Grand potential of free fermions on the checkerboard lattice with two types of bond at T = 1

The infinite checkerboard lattice has sites A and B in each cell (r₁,r₂). With a bare letter meaning cell 0, the bonds of type 1 are the translates of A–A(1,0), A–B(1,0), A–B(0,−1) and B–B(0,1); those of type 2 are the translates of A–B and A–B(1,−1). Spinless fermions hop with the one-particle matrix h, whose elements are −1 on type 1 and −2 on type 2, with site energies 2 on A and 0 on B measured from the chemical potential. With Boltzmann's constant 1, bound W = 1/2 − T ln 2 − Ω, where Ω is the grand potential per site.

Bounds are rounded outwards (lower ones down, upper ones up), and the gaps between them come from the printed numbers.

Over h's eigenvalues ε, Ω = ⟨ε⟩/2 − T⟨ln 2cosh(ε/2T)⟩. So W is the mean of g(x) = ln cosh((1/2)√x) over the spectrum of x = h². As a sum of T ln(1 + x/ν²) over Matsubara frequencies ν, g has derivatives of alternating sign. The absolute entries of h map the site weights (5, 4) to (44, 38), at most 19/2 times as much, so x ≤ 361/4.

Summing the squares in a row of hᵏ gives the diagonal of h²ᵏ.
At A, h²: 3×2² + 4×1² = 16; h⁴: 16² + 4×4² + 8×2² + 8×1² = 360; h⁶: 2×48² + 36² + 4×24² + 4×10² + 6×8² + 4×6² + 8×4² + 10×2² + 8×1² = 9312.
At B, h²: 2×2² + 4×1² = 12; h⁴: 12² + 6×4² + 8×2² + 8×1² = 280; h⁶: 2×48² + 2×24² + 2×20² + 2×12² + 6×10² + 6×8² + 4×6² + 7×4² + 8×2² + 8×1² = 8128.

For k = 0, 1, …, the moments mₖ = ⟨xᵏ⟩ begin 1, 14, 320, 8720, 270816, 9376424, 354158864, 14279135360. The means of (361/4 − x)xᵏ begin 305/4, 1887/2, 20160, 516164, 15064720, 492063402.

A Gauss, Radau or Lobatto rule replaces the spectrum by a few weighted nodes with the same moments up to order K, fixing none, one or both ends of x's range as nodes. The others are the roots of a polynomial that is orthogonal under the weight which vanishes at those ends. The rule integrates a Hermite interpolant of g, whose remainder has one sign, so rules with a node at 0 give lower bounds and the others upper bounds.
K = 1: Lobatto gives (305/361) g(0) + (56/361) g(361/4), so W ≥ 0.629.
   Gauss gives g(14), so W ≤ 1.202.
K = 2: Radau gives (31/80) g(0) + (49/80) g(160/7), so W ≥ 1.044.
   Radau gives 0.9791 g(3774/305) + 0.02088 g(361/4) ≈ 1.072 + 0.085, so W ≤ 1.157.
K = 3: Lobatto gives 0.3556 g(0) + 0.64104 g(21.367) + 0.003355 g(361/4) ≈ 0 + 1.0435 + 0.0136, so W ≥ 1.057.
   Gauss, from the roots of 31x² − 1060x + 4920, gives 0.6340 g(5.539) + 0.3660 g(28.65) ≈ 0.364 + 0.728, so W ≤ 1.092.
K = 4: Radau, from the roots of 615x² − 31282x + 331960, gives 0.2736 g(0) + 0.57949 g(15.086) + 0.14695 g(35.779) ≈ 0 + 0.7355 + 0.3380, so W ≥ 1.073.
   Radau, from the roots of x² − 31.432x + 124.54, gives 0.5799 g(4.650) + 0.4193 g(26.78) + 0.0008267 g(361/4) ≈ 0.287 + 0.797 + 0.003, so W ≤ 1.087.
K = 5: Lobatto, from the roots of x² − 47.25648x + 462.6673, gives 0.2599 g(0) + 0.548931 g(13.8494) + 0.19099 g(33.407) + 0.0001920 g(361/4) ≈ 0 + 0.65405 + 0.42015 + 0.00078, so W ≥ 1.0749.
   Gauss, from the roots of 90812x³ − 5813323x² + 89850612x − 189525848, gives 0.4279 g(2.497) + 0.50823 g(20.256) + 0.063905 g(41.262) ≈ 0.1216 + 0.7970 + 0.1611, so W ≤ 1.0797.

Gaps are relative to the last row's midpoint, W ≈ 1.08, and some odd K are skipped.
K | W ≥ | W ≤ | gap/W
6 | 1.0775 | 1.0792 | 0.16%
7 | 1.07767 | 1.07826 | 0.055%
8 | 1.07796 | 1.07819 | 0.021%
10 | 1.078032 | 1.078068 | 0.0033%
12 | 1.0780421 | 1.0780471 | 0.00046%
14 | 1.07804379 | 1.07804459 | 7.4×10⁻⁵%
These rules and 20 exact moments took 0.1 s. The high-temperature series begins 7/4 − 5/3 + 109/36 − 6851/960 ≈ −4.025, with growing terms from the second on. At K = 8, knowing only x ≤ 361/2 gives W ≤ 1.07822, and having no ceiling W ≤ 1.07826, which multiply the gap by 1.1 and 1.3.

Now reverse the hopping's sign on the B–B(0,1) bonds.
At A, h²: 3×2² + 4×1² = 16; h⁴: 16² + 6×4² + 6×2² + 8×1² = 384; h⁶: 52² + 2×48² + 2×30² + 4×16² + 2×14² + 2×12² + 4×8² + 2×6² + 6×4² + 10×2² + 8×1² = 11288.
At B, h²: 2×2² + 4×1² = 12; h⁴: 12² + 8×4² + 6×2² + 8×1² = 304; h⁶: 2×48² + 2×30² + 28² + 2×26² + 2×16² + 2×12² + 8×8² + 4×6² + 6×4² + 8×2² + 8×1² = 10136.
The moments become 1, 14, 344, 10712, 382656, 14894704, …, first differing at m₂. With the same K for both models, it takes K = 5 to prove that this raises Ω, by W ≤ 1.0722 against the old bound, W ≥ 1.0749.